Four bosons in a box with two barriers, in one dimension

Four bosons (ħ = m = 1) move in the continuum between hard walls at x = ±5, in the potential v(x) = 4χ[−2, −1] + χ[1.25, 1.75], where χ is 1 on its interval and 0 elsewhere. They have the Rydberg-dressed repulsion w(r) = 2/[1 + (r/2)⁶]. E is the lowest level, and E′ the second level.

Bounds, including those on one-particle levels, are rounded outwards (lower ones down, upper ones up). Gaps come from the printed numbers.

The lowest one-particle levels are:
orbital | free wavenumber | energy to first order in v | certified at least
1 | (1/10)π | 0.049 + 0.711 | 0.238
2 | (1/5)π | 0.197 + 0.581 | 0.435
3 | (3/10)π | 0.444 + 0.078 | 0.507
4 | (2/5)π | 0.790 + 0.733 | 1.211
5 | (1/2)π | 1.234 + 0.450 | 1.713
6 | (3/5)π | 1.777 + 0.252 | 2.001
Dropping w gives E ≥ 4 × 0.238 = 0.952.

A preliminary trial state gives E ≤ 4.19. Bazley's inequality w ≥ P[P(w + c)⁻¹P]⁻¹P − c holds for any projection P and shift c > 0. If P keeps the orbital products with energy under the cutoff 4.19 + 6c, all others stay at or above 4.19, and a finite matrix gives the bound. Projected singly, the pairs in the orbitals (1,1,1,1), even or odd under exchange, would trade means for harmonic means:
pair | number | ⟨w⟩ | 1/⟨1/(w + 0.3)⟩ − 0.3
(1,1) even | 6 | 1.440 | 0.879
First order is about 0.952 + 6 × 1.440 ≈ 9.592. The cutoff 5.99 keeps 165 states and gives 4.133. The best trial state's main configurations in the first eight orbitals have these uncertified weights.
orbitals | energy | in that matrix's lowest state | in the best trial state
(1,1,1,2) | 3 × 0.238 + 0.435 = 1.149 | 0.3849 | 0.3751
(1,2,3,3) | 0.238 + 0.435 + 2 × 0.507 = 1.687 | 0.2058 | 0.2013
(1,1,2,4) | 2 × 0.238 + 0.435 + 1.211 = 2.122 | 0.1890 | 0.1836
(1,1,2,2) | 2 × 0.238 + 2 × 0.435 = 1.346 | 0.0471 | 0.0645
(1,1,2,3) | 2 × 0.238 + 0.435 + 0.507 = 1.418 | 0.0294 | 0.0250
(1,2,3,6) | 0.238 + 0.435 + 0.507 + 2.001 = 3.181 | 0.0185 | 0.0161
(2,2,3,3) | 2 × 0.435 + 2 × 0.507 = 1.884 | 0.0092 | 0.0155
all others | – | 0.1161 | 0.1189

Rayleigh–Ritz gives upper bounds, and gaps are relative to w's effect, 3.22.
c | cutoff | states | lower | upper | gap | time
0.3 | 5.99 | 165 | 4.133 | 4.176 | 1.3% | 50 ms
1 | 10.19 | 510 | 4.1650 | 4.1687 | 0.11% | 0.15 s
2 | 16.19 | 1363 | 4.16737 | 4.16798 | 0.019% | 1.0 s
At the fixed cutoff 10.19, c = 0.05 gives 4.1592, c = 0.5 gives 4.1636, c = 1 gives 4.1650 and c = 1.1 gives only the omitted states' 10.19 − 6 × 1.1 = 3.59. Altogether 4.16737 ≤ E ≤ 4.16798.

The same method encloses the other states.
state | bound without w | main orbitals and weight | lower | upper | minus E
second level | 1.149 | (1,1,2,2), 39% | 4.21402 | 4.21455 | [0.04604, 0.04718]
third level | 1.221 | (2,3,3,3), 49% | 4.52184 | 4.52226 | [0.35386, 0.35489]

Other repulsions give:
w | E | E′ − E
0.2/[1 + (r/2)⁶] | [1.56428, 1.56444] | [0.13036, 0.13068]
0.5/[1 + (r/2)⁶] | [2.09253, 2.09280] | [0.09008, 0.09061]
1/[1 + (r/2)⁶] | [2.8444, 2.8460] | [0.0689, 0.0722]
3/[1 + (r/2)⁶] | [5.3767, 5.3819] | [0.0336, 0.0440]